The magnetization curve of the spin-(1, ½) Heisenberg asymmetric sawtooth chain

Each cell n ∈ ℤ has spins aₙ and bₙ of lengths 1 and ½ (ħ = 1), and

H = H₀ − h Sᶻ_total, with H₀ = Σₙ [aₙ·bₙ + 0.75 bₙ·aₙ₊₁ + 1.5 aₙ·aₙ₊₁].

Bound M, the ground state's Sᶻ per cell, for h ≥ 0.

Bounds on energies, M and h are rounded outwards (lower ones down, upper ones up). Widths come from the printed bounds.

Let e(h) be the ground-state energy per cell. At h = 4.8, the translates of

K = 0.25 a₁·b₁ + 0.75 a₂·b₂ + 0.25 b₁·a₂ + 0.5 b₂·a₃ + 0.75 a₁·a₂ + 0.75 a₂·a₃ − aᶻ₁ − 2.55 aᶻ₂ − 1.25 aᶻ₃ − 0.75 bᶻ₁ − 4.05 bᶻ₂

add up to H. The lowest sectors of K begin at −5.122 for total Sᶻ = 1 (22 states), −5.541 for 2 (13), −5.5431 for 3 (5) and −4.825 for 4 (1). So e(4.8) ≥ −5.544.

Below, L ≤ e comes in the same way from clusters of up to nine spins, with optimized weights. These are separate certificates, which are not printed, and L(4.8) = −5.461 improves on the bound from K. A matrix-product state with ⟨H₀⟩ ≤ ε and magnetization m (both rounded safely) gives e ≤ U = ε − hm, rounded up. Reversing all spins shows that M ≥ 0 for h > 0. A ground state at h is a trial state at h′, so (h′ − h)M ≤ U(h) − L(h′), and the best h′ on each side gives the last column. A cluster certificate proves M = 1.5 for h > 6.882.

h | ε | m | U | L | proved M
0 | −2.3087 | 0 | −2.3087 | −2.367 | within ±0.38
0.6 | −2.1928 | 0.4423 | −2.4581 | −2.531 | 0.15 to 0.57
1.2 | −2.155 | 0.5 | −2.755 | −2.817 | 0.37 to 0.63
1.8 | −2.0834 | 0.5412 | −3.0575 | −3.135 | 0.43 to 0.72
2.4 | −1.8733 | 0.642 | −3.4141 | −3.5 | 0.49 to 0.79
3 | −1.6257 | 0.7337 | −3.8268 | −3.912 | 0.57 to 0.89
3.6 | −1.3128 | 0.8284 | −4.295 | −4.362 | 0.66 to 0.98
4.2 | −0.9216 | 0.9286 | −4.8217 | −4.892 | 0.76 to 1.07
4.8 | −0.4493 | 1.0336 | −5.4105 | −5.461 | 0.87 to 1.17
5.4 | 0.0804 | 1.1375 | −6.0621 | −6.116 | 1.00 to 1.25
6 | 0.6546 | 1.2382 | −6.7746 | −6.807 | 1.09 to 1.35
6.6 | 1.4115 | 1.358 | −7.5513 | −7.582 | 1.24 to 1.46
7.2 | 2.375 | 1.5 | −8.425 | −8.425 | 1.5

The trial magnetization rises at every step of this grid until it saturates.

At h = 3.6, the rows 2.4 and 4.8 give (−3.5 + 4.295)/1.2 ≤ M ≤ (−4.295 + 5.461)/1.2. That interval depends on the cluster (a run of sites in the order a₁, b₁, a₂, …) as follows. The row a₁…a₃ beats the −5.544 of K on the same cluster, because K has simple weights in place of the optimal ones.

best of up to three clusters of each length, by the sum of both L | L(2.4) | L(4.8) | M(3.6) | width, as a part of saturation | time
a₁b₁a₂ | −4.21 | −5.867 | 0.07 to 1.31 | 83% | 0.03 s
a₁…b₂ | −4.207 | −5.866 | 0.07 to 1.31 | 83% | 0.04 s
a₁…a₃ | −3.616 | −5.536 | 0.56 to 1.04 | 32% | 0.08 s
a₁…b₃ | −3.616 | −5.536 | 0.56 to 1.04 | 32% | 0.09 s
a₁…a₄ | −3.543 | −5.51 | 0.62 to 1.02 | 27% | 0.4 s
a₁…b₄ | −3.543 | −5.51 | 0.62 to 1.02 | 27% | 0.8 s
first table (up to 9 spins) | −3.5 | −5.461 | 0.66 to 0.98 | 21% | 3 s

The rounded table can't prove an exactly flat plateau, but it limits how wide one can be. A state of magnetization M has ⟨H₀⟩ ≥ L + hM for every row of the first table. To be a ground state it must lie at or below every trial energy, which is possible only between the fields listed here for chosen values of M.

M | ⟨H₀⟩ ≥ | lowest h | highest h
0 | −2.367 | 0 | (−2.1928 + 2.367)/0.4423 ≤ 0.40
1/2 | −2.217 | (−2.217 + 2.3087)/0.5 ≥ 0.18 | (−1.8733 + 2.217)/(0.642 − 0.5) ≤ 2.43
1 | −0.661 | (−0.661 + 1.3128)/(1 − 0.8284) ≥ 3.79 | (0.0804 + 0.661)/(1.1375 − 1) ≤ 5.40